An electron in a tetragonal nanocrystal with 10 facets

In nm, the crystal is cut out by z ≤ 5 and x + y + z ≤ 10, with their images under all sign changes and the exchange of x and y. Bound the lowest eigenvalue λ of the continuum −∇² with hard walls, and the confinement energy 38.1λ/m meV for an effective mass of m = 0.2 electron masses.

Bounds are rounded outwards (lower ones down, upper ones up). Gaps, percentages and energies in meV come from the printed bounds.

facet | copies | corners | area | distance from (0, 0, 0) | copies×area/distance
z = 5 | 2 | (0, −5, 5), (5, 0, 5), (0, 5, 5), (−5, 0, 5) | 50 | 5 | 20
x + y + z = 10 | 8 | (10, 0, 0), (0, 10, 0), (0, 5, 5), (5, 0, 5) | 75√3/2 | 10√3/3 | 90

The volume is 500/3 + 1000 = 3500/3, and a ball of that volume has a lower level (Faber–Krahn), so λ ≥ 0.2314. A trial state that is constant on scaled copies of the surface gives λ ≤ π²Σ(area/distance)/(3×volume) ≈ π²×110.00/(3×1166.7), at most 0.3102.

The section at height z or −z has the area S = 200 − 40z + 2z² for 0 ≤ z ≤ 5. By Faber–Krahn in the plane it costs at least V = (2.4048255…)²π/S, so the lowest level of −f″ + Vf is a lower bound. With each slab's least V, integrate −f″ + Vf = 0.224f downwards from f(5) = 0:

down to z | largest S | V ≥ | −f′/f
4.75 | 55.13 | 0.329 | 4.01
4.5 | 60.50 | 0.300 | 2.01
4.25 | 66.13 | 0.274 | 1.35
4 | 72.00 | 0.252 | 1.01
3.75 | 78.13 | 0.232 | 0.810
3.5 | 84.50 | 0.215 | 0.672
3.25 | 91.13 | 0.199 | 0.570
3 | 98.00 | 0.185 | 0.490
2.75 | 105.1 | 0.172 | 0.425
2.5 | 112.5 | 0.161 | 0.370
2.25 | 120.1 | 0.151 | 0.322
2 | 128.0 | 0.141 | 0.279
1.75 | 136.1 | 0.133 | 0.239
1.5 | 144.5 | 0.125 | 0.202
1.25 | 153.1 | 0.118 | 0.167
1 | 162.0 | 0.112 | 0.134
0.75 | 171.1 | 0.106 | 0.101
0.5 | 180.5 | 0.100 | 0.068
0.25 | 190.1 | 0.0955 | 0.035
0 | 200.0 | 0.0908 | 0.0016

With no node and f still growing at the middle, λ ≥ 0.224. Among states even under x → −x, y → −y and z → −z, Liu's Crouzeix–Raviart bound (10812 faces) puts the first two levels above 0.244 and 0.611. Given the second, Lehmann–Goerisch turns each Ritz upper bound into a lower one, here with polynomials on 37 tetrahedra:

degree | functions | lower | upper | gap/upper | time
2 | 55 | 0.2547 | 0.2600 | 2.0% | 20 ms
3 | 178 | 0.25684 | 0.25699 | 0.058% | 30 ms
4 | 414 | 0.256897 | 0.256921 | 0.0093% | 60 ms
6 | 1373 | 0.2569081 | 0.2569111 | 0.0012% | 0.4 s

With 0.2569081 ≤ λ ≤ 0.2569111, the energy is 48.9409 to 48.9416 meV, of which Faber–Krahn proves 90% and the slices 87%. The lowest level that is odd under x → −x lies in [0.481912, 0.481970], by the same method, so it is 42.862 to 42.875 meV higher. The lowest level that is odd under z → −z lies in [0.59819, 0.59836], by the same method, so it is 65.013 to 65.047 meV higher.